The order of the low levels of BH₃⁶⁺ (T shape, R = 1.25 bohr)

Two electrons move in the continuum around fixed nuclei: H(1), H(2) and H(3) are each a distance R from B, with H(1) and H(2) opposite and H(3) at right angles to them, where R = 1.25. In atomic units Ĥ = h₁ + h₂ + 1/r₁₂, with h = −∇²/2 − 5/r_B − 1/r_H(1) − 1/r_H(2) − 1/r_H(3). Energies omit the nuclear repulsion, 3·5/1.25 + 2·1/1.768 + 1/2.5 ≈ 13.531. The point group is C2v, with B at (0, 0, −0.16), H(1) at (0, 1.25, −0.16), H(2) at (0, −1.25, −0.16) and H(3) at (0, 0, 1.09). Levels are numbered 1¹A₁, 2¹A₁, … in each sector. How much of their order can be proved?

Bounds are rounded outwards (lower ones down, upper ones up). Gaps come from the printed numbers.

The states of h below −1.52 are counted by the eigenvalues above 1 of its Birman–Schwinger kernel. Expanding that in 2024 Sturmians, with a bound on the rest, shows that eigenvalue number 31 is at most 0.946, so there are only 30: 13×a₁ + 7×b₂ + 7×b₁ + 3×a₂. Gaussian orbitals |i⟩ approximate those, and 3×b₂ + 6×a₁ + 3×b₁ + a₂ more allow for correlation. Bounds on their residuals prove h ≥ Σ eᵢ|i⟩⟨i| − 1.52(1 − P), where P projects on all 43. These are the main ones used below, with their radius about the centre of charge, their mean inverse distance from each kind of centre (which shows where they sit) and their e:

orbital | √⟨r²⟩ | ⟨1/r_B⟩ | ⟨1/r_H(1)⟩ | ⟨1/r_H(3)⟩ | e
1a₁ | 0.378 | 5.00 | 0.80 | 0.80 | −14.908
2a₁ | 1.02 | 1.31 | 0.73 | 1.34 | −5.787
1b₂ | 1.04 | 1.27 | 1.00 | 0.70 | −5.737
1b₁ | 1.00 | 1.34 | 0.71 | 0.73 | −5.226
3a₁ | 1.2 | 1.31 | 0.84 | 0.59 | −5.204
4a₁ | 1.5 | 0.83 | 0.86 | 0.91 | −3.700
2b₂ | 1.6 | 0.74 | 0.66 | 0.73 | −3.247
5a₁ | 1.7 | 0.82 | 0.60 | 0.86 | −3.199
1a₂ | 1.7 | 0.72 | 0.66 | 0.56 | −3.115
3b₂ | 1.9 | 0.81 | 0.74 | 0.51 | −3.046
2b₁ | 1.7 | 0.72 | 0.54 | 0.73 | −3.041

Without repulsion a configuration has its bare energy, the sum of its e. A state with an electron outside P is only known to lie above −14.908 − 1.52 = −16.428, a ceiling on every bound from these orbitals. Bazley's projection restores part of the repulsion: by Cauchy–Schwarz, 1/r₁₂ is at least the operator that is (Q r₁₂ Q)⁻¹ on a set Q of configurations and 0 elsewhere, so that replacement lowers every level. Here Q holds all 1849 products, and the true Ĥ in the same space gives upper bounds (44 s). Each gap is relative to the level's distance below the one-electron ion at −14.902.

level | leading configuration (uncertified) | its bare energy | lower | upper | gap
1¹A₁ | (1a₁)² 98% | −14.908 − 14.908 = −29.816 | −27.103 | −26.823 | 2.3%
1³A₁ | 1a₁ 2a₁ 97% | −14.908 − 5.787 = −20.695 | −19.682 | −19.661 | 0.44%
1³B₂ | 1a₁ 1b₂ 98% | −14.908 − 5.737 = −20.645 | −19.565 | −19.541 | 0.52%
2¹A₁ | 1a₁ 2a₁ 96% | −14.908 − 5.787 = −20.695 | −19.553 | −19.490 | 1.4%
1¹B₂ | 1a₁ 1b₂ 96% | −14.908 − 5.737 = −20.645 | −19.471 | −19.427 | 0.97%
2³A₁ | 1a₁ 3a₁ 96% | −14.908 − 5.204 = −20.112 | −19.095 | −19.074 | 0.50%
1³B₁ | 1a₁ 1b₁ 98% | −14.908 − 5.226 = −20.134 | −19.007 | −18.987 | 0.49%
3¹A₁ | 1a₁ 3a₁ 95% | −14.908 − 5.204 = −20.112 | −18.980 | −18.927 | 1.3%
1¹B₁ | 1a₁ 1b₁ 96% | −14.908 − 5.226 = −20.134 | −18.898 | −18.855 | 1.1%
3³A₁ | 1a₁ 4a₁ 97% | −14.908 − 3.700 = −18.608 | −17.842 | −17.818 | 0.82%
4¹A₁ | 1a₁ 4a₁ 95% | −14.908 − 3.700 = −18.608 | −17.823 | −17.791 | 1.1%
2³B₂ | 1a₁ 2b₂ 97% | −14.908 − 3.247 = −18.155 | −17.471 | −17.449 | 0.86%
2¹B₂ | 1a₁ 2b₂ 96% | −14.908 − 3.247 = −18.155 | −17.466 | −17.442 | 0.94%
4³A₁ | 1a₁ 5a₁ 96% | −14.908 − 3.199 = −18.107 | −17.401 | −17.374 | 1.1%
5¹A₁ | 1a₁ 5a₁ 90% | −14.908 − 3.199 = −18.107 | −17.369 | −17.332 | 1.5%
1³A₂ | 1a₁ 1a₂ 97% | −14.908 − 3.115 = −18.023 | −17.352 | −17.332 | 0.82%
1¹A₂ | 1a₁ 1a₂ 97% | −14.908 − 3.115 = −18.023 | −17.350 | −17.329 | 0.87%
2³B₁ | 1a₁ 2b₁ 96% | −14.908 − 3.041 = −17.949 | −17.284 | −17.262 | 0.93%
2¹B₁ | 1a₁ 2b₁ 95% | −14.908 − 3.041 = −17.949 | −17.276 | −17.252 | 1.0%
3³B₂ | 1a₁ 3b₂ 93% | −14.908 − 3.046 = −17.954 | −17.269 | −17.238 | 1.3%

The same calculation puts every other level at −17.226 or above, so exactly 10·1 + 10·3 = 40 states lie lower, counting each level's spin and spatial degeneracy. The proved order is 1¹A₁ < 1³A₁ < {1³B₂, 2¹A₁} < 1¹B₂ < 2³A₁ < 1³B₁ < 3¹A₁ < 1¹B₁ < {3³A₁, 4¹A₁} < {2³B₂, 2¹B₂} < 4³A₁ < {5¹A₁, 1³A₂, 1¹A₂} < {2³B₁, 2¹B₁, 3³B₂}, with overlapping enclosures in braces. Repulsion puts 3¹A₁ below 1¹B₁, although 1a₁ 3a₁ starts 0.022 above 1a₁ 1b₁.

Separate Temple–Lehmann bounds with correlated Gaussians narrow 1¹A₁ to [−26.8363002, −26.8362832], 1³A₁ to [−19.66583, −19.66416], 1³B₂ to [−19.544918, −19.544805], 2¹A₁ to [−19.5043, −19.4989] and 3¹A₁ to [−18.9424, −18.9350]. That sharpens the order to 1¹A₁ < 1³A₁ < 1³B₂ < 2¹A₁ < 1¹B₂ < 2³A₁ < 1³B₁ < 3¹A₁ < 1¹B₁ < {3³A₁, 4¹A₁} < {2³B₂, 2¹B₂} < 4³A₁ < {5¹A₁, 1³A₂, 1¹A₂} < {2³B₁, 2¹B₁, 3³B₂}.

Where one configuration makes up at least half of both a triplet and a singlet of the same symmetry, the best of these enclosures test Hund's rule. The means are those of the pure configuration in each spin:

configuration | levels | ⟨r₁₂⟩ | ⟨1/r₁₂⟩ | singlet − triplet | lower level
1a₁ 2a₁ | 1³A₁, 2¹A₁ | 1.09, 1.05 | 1.08, 1.29 | [0.15986, 0.16693] | triplet
1a₁ 1b₂ | 1³B₂, 1¹B₂ | 1.04, 0.982 | 1.15, 1.32 | [0.073805, 0.117918] | triplet
1a₁ 3a₁ | 2³A₁, 3¹A₁ | 1.11, 1.07 | 1.07, 1.28 | [0.1316, 0.1600] | triplet
1a₁ 1b₁ | 1³B₁, 1¹B₁ | 1.00, 0.939 | 1.20, 1.40 | [0.089, 0.152] | triplet
1a₁ 4a₁ | 3³A₁, 4¹A₁ | 1.45, 1.44 | 0.804, 0.837 | [−0.005, 0.051] | undecided
1a₁ 2b₂ | 2³B₂, 2¹B₂ | 1.60, 1.59 | 0.730, 0.745 | [−0.017, 0.029] | undecided
1a₁ 5a₁ | 4³A₁, 5¹A₁ | 1.62, 1.61 | 0.756, 0.815 | [0.005, 0.069] | triplet
1a₁ 1a₂ | 1³A₂, 1¹A₂ | 1.61, 1.61 | 0.717, 0.724 | [−0.018, 0.023] | undecided
1a₁ 2b₁ | 2³B₁, 2¹B₁ | 1.65, 1.65 | 0.713, 0.729 | [−0.014, 0.032] | undecided